A bulk donor with Weyl spin–orbit coupling, in a Zeeman field

In effective atomic units, H = ½p² + 0.6σ·p − σ_z − 1/r, with Pauli matrices σ. Enclose E, the lowest level with J_z = L_z + σ_z/2 = −3/2, in the 3D continuum.

Bounds are rounded outwards (lower ones down, upper ones up), and each ε up to which W ≥ 0 is proved is rounded down. Gaps and percentages come from the printed numbers.

Without the attraction, H₀ has the lowest band ½p² − √((0.6p_x)² + (0.6p_y)² + (0.6p_z − 1)²). At its minimum the spin lies along the field, and the energy is E₀ = −0.6²/2 − 1 = −1.18.

Absorbing the coupling into a matrix gauge field costs at most (0.36 + 0.36 + 0.36)/2, so the diamagnetic inequality gives E ≥ −0.5 − 0.54 − 1 = −2.04. Giving 0.225p² to the attraction puts its lowest level in this sector, n = 2, at −0.125/0.45. Then the band of H₀ − 0.225p² starts at −0.6²/1.1 − 1 = −73/55. Together, E ≥ −1.60506. From above, the trial function r e^(−λr) with nℓ, m, spin = 2p, −1, ↓ has ⟨H⟩ = 0.5λ² − 0.5λ + 1, and λ = 0.5 gives E ≤ 0.875.

To prove E ≥ ε, show that H − ε has no negative eigenvalue. For a share t of the kinetic energy, write H − ε = [t(p² + λ²)/2 − 1/r] + W. The bracket is diagonal in the Sturmians, which are Coulomb functions with the common exponent λ and ⟨1/r⟩ = 1, here times i^ℓ. Its entries are tλn − 1, with n = radial nodes + ℓ + 1, so only the first few are negative. If W ≥ 0, then W ≥ WP(PWP)⁻¹PW for any projector P (Aronszajn), and with P on a few Sturmians that leaves a finite matrix. For one function φ, with w = ⟨s, Wφ⟩ on each Sturmian s, the determinant changes sign, so that one negative eigenvalue is lifted, if ⟨φ, Wφ⟩ + Σw²/(tλn − 1) < 0. Sturmians left out of a table have w = 0.

Take t = 0.36, λ = 1 and ε = −1.47. Then the band of H₀ − 0.18p² starts at −0.6²/1.28 − 1 = −41/32. That is at least ε + tλ²/2 = −1.29, so W ≥ 0. For the single Sturmian φ with nℓ, m, spin = 2p, −1, ↓,
  Wφ = [1.28/r + 0.97 + 0.6σ·p − σ_z]φ.
The table has each operator's element between s and φ at λ = 1. By scaling, w is their sum with the weights 0.97, 0.6 and −1, plus 1.28 for s = φ.
s (nℓ, m, spin) | overlap | σ·p | σ_z | w | tλn − 1 | w²/(tλn − 1)
2p, −1, ↓ | 2 | 0 | −2 | 5.220 | −0.28 | −97.32
3p, −1, ↓ | −1 | 0 | 1 | −1.970 | 0.08 | 48.51
3d, −1, ↓ | 0 | −1 | 0 | −0.6000 | 0.08 | 4.500
3d, −2, ↑ | 0 | 2 | 0 | 1.200 | 0.08 | 18.00
The last column and ⟨φ, Wφ⟩ = 5.220 add up to −21 < 0. That lifts the bracket's only negative entry, so E ≥ −1.47.

Now P takes all Sturmians with n ≤ N. The upper bound is Rayleigh–Ritz's in the same shells, with its own λ, and both are checked in interval arithmetic.
N | functions | λ | t | lower | upper | gap/binding | seconds, given λ
2 | 1 | 0.95 | 0.38 | −1.47 | 0.9 | 33 | 0.009
3 | 4 | 0.9 | 0.31 | −1.39 | −1.07 | 4.4 | 0.009
4 | 9 | 0.9 | 0.25 | −1.342 | −1.168 | 2.4 | 0.01
6 | 25 | 0.8 | 0.21 | −1.296 | −1.231 | 0.89 | 0.01
8 | 49 | 0.8 | 0.17 | −1.272 | −1.2472 | 0.34 | 0.01
11 | 100 | 0.8 | 0.14 | −1.2547 | −1.25207 | 0.036 | 0.02
15 | 196 | 0.8 | 0.137 | −1.252670 | −1.252621 | 6.7e-4 | 0.09
21 | 400 | 0.8 | 0.137 | −1.252638144 | −1.252638051 | 1.3e-6 | 0.3
26 | 625 | 0.8 | 0.13 | −1.25263809242 | −1.25263809196 | 6.3e-9 | 0.5
The binding energy obeys 0.07263809196 ≤ E₀ − E ≤ 0.07263809242, and relative gaps use its lower end. The earlier lower bounds fall short of the best upper one by 1080% (diamagnetic inequality), 485% (shared kinetic energy) and 299% (one-function projection).

Perturbation theory from −1/8 adds 1 at first order, and −0.9 (ℓ = 2) at second order. Its total, −0.03, is above the best upper bound by 1680% of the binding energy.

Keeping only the lowest angular momenta, at N = 15 and the same λ, with t searched afresh:
max ℓ | its weight in ψ at N = 26 (uncertified) | lower | upper
1 | 0.0028 | −1.46 | 0.9
2 | 0.1063 | −1.39 | −1.07
3 | 0.2195 | −1.340 | −1.170
4 | 0.2401 | −1.314 | −1.213
5 | 0.1883 | −1.296 | −1.233

At N = 15 and λ = 0.8, a small t leaves more Sturmians with tλn < 1, and a large t makes W ≥ 0 fail sooner:
t | 1/(tλ) | W ≥ 0 is proved up to ε = | lower
0.01 | 125 | −1.18502 | none found
0.03 | 41.7 | −1.19517 | none found
0.08 | 15.6 | −1.22126 | −1.40
0.137 | 9.12 | −1.25242 | −1.252670
0.27 | 4.63 | −1.33298 | −1.3330

The best Ritz function's moments (uncertified), with the first trial's in brackets, are ⟨1/r⟩ ≈ 0.146 (0.250), ⟨r⟩ ≈ 8.01 (5.00), ⟨σ·p⟩ ≈ −0.655 (0) and ⟨σ_z⟩ ≈ 0.983 (−1.00).

Other levels, bounded the same way:
sector | level | lower | upper | level − E ≥ | ≤
J_z = 1/2 | 1 | −1.754500 | −1.754460 | −0.501862 | −0.501821
J_z = −1/2 | 1 | −1.345641 | −1.345630 | −0.093003 | −0.092991
J_z = 3/2 | 1 | −1.336404 | −1.336399 | −0.083766 | −0.083760

The sector's lowest level of H + gσ_z is concave in g, and its slope is the mean ⟨σ_z⟩. So the chords between lower bounds at ±g and E ≤ −1.25263809196 enclose that mean.
g | lower at g | lower at −g | mean ≥ | ≤
0.3 | −0.95995649036 | −1.54870075943 | 0.975 | 0.987
0.03 | −1.22316587067 | −1.28214108968 | 0.9824 | 0.9835
0.003 | −1.24968943939 | −1.25558705294 | 0.98288 | 0.98299